The first electron miniband of a GaAs/AlGaAs superlattice with three layers in 13.5 nm

At zero in-plane momentum, an electron's envelope u(z) has H = −(d/dz) p (d/dz) + V, with p = (38.1/m) meV nm² for a relative mass m. These model layers repeat without end:

layer | material | d (nm) | V (meV) | m
1 | Al0.4Ga0.6As | 3 | 330 | 0.1
2 | GaAs | 8 | 0 | 0.067
3 | Al0.1Ga0.9As | 2.5 | 85 | 0.075

Enclose miniband 1 for all Bloch vectors, in meV.

All bounds are rounded outwards (lower ones down, upper ones up). Widths, gaps and percentages come from the printed bounds.

A free (Neumann) cut lets u jump, so it can only lower the levels. A hard (Dirichlet) one forces u = 0, and can only raise them. Neither leaves any dependence on the Bloch vector. Cutting all three interfaces leaves boxes with levels V + p(jπ/d)², from j = 0 if free and j = 1 if hard. Here p ≈ 381, 569, 508 and pπ²/d² ≈ 418, 87.7, 802. Rounded outwards, the free levels start 0, 85 and the hard ones 88, 351.

Each level is certified by a count. A layer's solution with end values u and w gives ⟨H − E⟩ = a(u² + w²) − 2buw, where q = √(|E − V|/p), a = pq cot qd and b = pq/sin qd (hyperbolic if E < V). Adding these forms gives an exact Schur complement, a cyclic matrix in which neighbouring interfaces couple by −b (the last by +b if u is antiperiodic). So the levels below E number Σ ⌊qd/π⌋, over layers with E > V, plus that matrix's negative pivots (Wittrick–Williams).

By Floquet theory the bottom of miniband 1 is the first periodic level. At E = 36.2, with p and q unrounded in the later columns:

layer | E − V | q | qd | a | b
1 | −293.8 | 0.8781 | 2.634 | 338.03 | 48.27
2 | 36.2 | 0.2523 | 2.018 | −68.89 | 159.16
3 | −48.8 | 0.3099 | 0.775 | 242.33 | 184.21

From the interface before layer 1, the diagonal is 580.36, 269.14, 173.44 and the corner entry −184.21. These rounded entries have pivots 580, 265, 0.14, of the same signs as the exact ones, so the count is 0 + 0 = 0 and the bottom is above 36.2.

The top of miniband 1 is the first antiperiodic level. At E = 38.8:

layer | E − V | q | qd | a | b
1 | −291.2 | 0.8742 | 2.623 | 336.62 | 48.62
2 | 38.8 | 0.2612 | 2.090 | −84.83 | 171.05
3 | −46.2 | 0.3016 | 0.754 | 240.32 | 185.15

From the interface before layer 1, the diagonal is 576.94, 251.79, 155.49 and the corner entry 185.15. These rounded entries have pivots 577, 248, −1.5, of the same signs as the exact ones, so the count is 0 + 1 = 1 and the top is below 38.8.

Bisecting on the same count gives the levels for each choice of cut:

cut at | bottom ≥ | top ≤ | excess over the last row's width | time
every interface | 0 | 88 | 3406% | –
middle of layer 1 only | 35.89 | 39.02 | 25% | 48 ms on average
middle of layer 2 only | 31.8 | 118.7 | 3362% | –
middle of layer 3 only | 26.6 | 47.4 | 729% | –
no cut | 36.20 | 38.71 | – | 36 ms

The free cut in layer 1 loses about 0.31 at the bottom. Adding γu² just after it and subtracting γu² just before it changes nothing in the uncut crystal, but makes the bound 36.12 at γ = 54, 36.20 at γ = 110 and 35.71 at γ = 210 meV nm. These γ are chosen from the uncut crystal's edge state, as about half, once and twice its p(du/dz)/u ≈ 107 there.

With no cut, the bottom is also at most 36.21 and the top at least 38.70, so the width lies in [2.49, 2.51]. Miniband 2 starts in [134.91, 134.92], so the gap above lies in [96.20, 96.22].